Energy bounds for the spin-1 XXZ chain with bonds from the substitution A → AB, B → AAAB

An infinite chain has spins Sₙ of length 1 (ħ = 1). A bond of type A adds SˣₙSˣₙ₊₁ + SʸₙSʸₙ₊₁ + 0.5 SᶻₙSᶻₙ₊₁ to H, and one of type B adds 0.5 (SˣₙSˣₙ₊₁ + SʸₙSʸₙ₊₁) + 0.25 SᶻₙSᶻₙ₊₁. The letters are those of the infinite word that A → AB, B → AAAB generates. Bound the ground-state energy per site, e.

Bounds are rounded outwards (lower ones down, upper ones up). Gaps come from the printed bounds.

The word begins ABAAABABABABAAABABAAABAB. The letter counts transform by [[1, 3], [1, 1]], with leading eigenvalue 1 + √3, so A and B have frequencies (3 − √3)/2 and (−1 + √3)/2. Counting longer words in the substituted ones gives theirs likewise. Share each term equally among the windows of three spins that hold it. H is the sum of the windows' operators, so e is at least the mean of their lowest levels.

bonds | frequency | operator | lowest level
AA | 2 − √3 | 0.5 (Sˣ₁Sˣ₂ + Sʸ₁Sʸ₂) + 0.25 Sᶻ₁Sᶻ₂ + 0.5 (Sˣ₂Sˣ₃ + Sʸ₂Sʸ₃) + 0.25 Sᶻ₂Sᶻ₃ | −(1 + √97)/8 ≈ −1.3561
AB | (−1 + √3)/2 | 0.5 (Sˣ₁Sˣ₂ + Sʸ₁Sʸ₂) + 0.25 Sᶻ₁Sᶻ₂ + 0.25 (Sˣ₂Sˣ₃ + Sʸ₂Sʸ₃) + 0.125 Sᶻ₂Sᶻ₃ | −1.0343
BA | (−1 + √3)/2 | 0.25 (Sˣ₁Sˣ₂ + Sʸ₁Sʸ₂) + 0.125 Sᶻ₁Sᶻ₂ + 0.5 (Sˣ₂Sˣ₃ + Sʸ₂Sʸ₃) + 0.25 Sᶻ₂Sᶻ₃ | −1.0343

So e ≥ −1.1206.

On four spins equal shares give −1.1091. Shares may depend on the word, if they still add up along the chain. These optimized and rounded ones do better:

bonds | frequency | operator | lowest level
AAA | (2 − √3)/2 | 0.22 (Sˣ₁Sˣ₂ + Sʸ₁Sʸ₂) + 0.24 Sᶻ₁Sᶻ₂ + 0.56 (Sˣ₂Sˣ₃ + Sʸ₂Sʸ₃) + 0.02 Sᶻ₂Sᶻ₃ + 0.22 (Sˣ₃Sˣ₄ + Sʸ₃Sʸ₄) + 0.24 Sᶻ₃Sᶻ₄ | −1.3080
AAB | (2 − √3)/2 | 0.22 (Sˣ₁Sˣ₂ + Sʸ₁Sʸ₂) + 0.24 Sᶻ₁Sᶻ₂ + 0.7 (Sˣ₂Sˣ₃ + Sʸ₂Sʸ₃) + 0.18 Sᶻ₂Sᶻ₃ + 0.18 (Sˣ₃Sˣ₄ + Sʸ₃Sʸ₄) + 0.13 Sᶻ₃Sᶻ₄ | −1.4375
ABA | (−1 + √3)/2 | 0.08 (Sˣ₁Sˣ₂ + Sʸ₁Sʸ₂) + 0.08 Sᶻ₁Sᶻ₂ + 0.14 (Sˣ₂Sˣ₃ + Sʸ₂Sʸ₃) + 0.08 (Sˣ₃Sˣ₄ + Sʸ₃Sʸ₄) + 0.08 Sᶻ₃Sᶻ₄ | −0.4032
BAA | (2 − √3)/2 | 0.18 (Sˣ₁Sˣ₂ + Sʸ₁Sʸ₂) + 0.12 Sᶻ₁Sᶻ₂ + 0.7 (Sˣ₂Sˣ₃ + Sʸ₂Sʸ₃) + 0.18 Sᶻ₂Sᶻ₃ + 0.22 (Sˣ₃Sˣ₄ + Sʸ₃Sʸ₄) + 0.24 Sᶻ₃Sᶻ₄ | −1.4350
BAB | (−3 + 2√3)/2 | 0.18 (Sˣ₁Sˣ₂ + Sʸ₁Sʸ₂) + 0.12 Sᶻ₁Sᶻ₂ + 0.84 (Sˣ₂Sˣ₃ + Sʸ₂Sʸ₃) + 0.34 Sᶻ₂Sᶻ₃ + 0.18 (Sˣ₃Sˣ₄ + Sʸ₃Sʸ₄) + 0.13 Sᶻ₃Sᶻ₄ | −1.6033

So e ≥ −1.0798.

From above, cut the chain into blocks in symmetrized ground states, so that cut bonds average to zero. For example, open blocks have ground energies −1.686 for A, −0.843 for B, −4.011 for AAA, −3.291 for AAB, −3.558 for ABA and −2.610 for BAB. Optimized cuts give e ≤ −0.843 for blocks of up to 2 spins, −0.937 for 4, −0.968 for 6, −0.980 for 8 and −0.987 for 10. With up to six, the main blocks are AAABA (51% of the spins), ABAAA (29%) and ABABA (15%). After 7 substitutions A and B become blocks of 896 and 1552 spins that tile the chain with the frequencies of A and B. On them, matrix-product states of bond dimension 16 have energies of at most −912.38 and −1580.68, so the mean energy over the mean length gives e ≤ −1.018.

In the optimized lower bounds below, each window may pass to the next any operator on their common spins, which can beat the shares printed above. A gap is the distance to −1.018, as a fraction of |e| ≈ 1.018.

spins | words | equal shares | gap | optimized | gap | time
3 | 3 | −1.1206 | 10% | −1.097 | 7.8% | 0.1 s
4 | 5 | −1.1091 | 8.9% | −1.078 | 5.9% | 0.5 s
5 | 6 | −1.077 | 5.8% | −1.046 | 2.8% | 7 s

Hence −1.046 ≤ e ≤ −1.018. The lower bound comes from the optimized windows of five spins in this table, by a separate certificate that is not printed.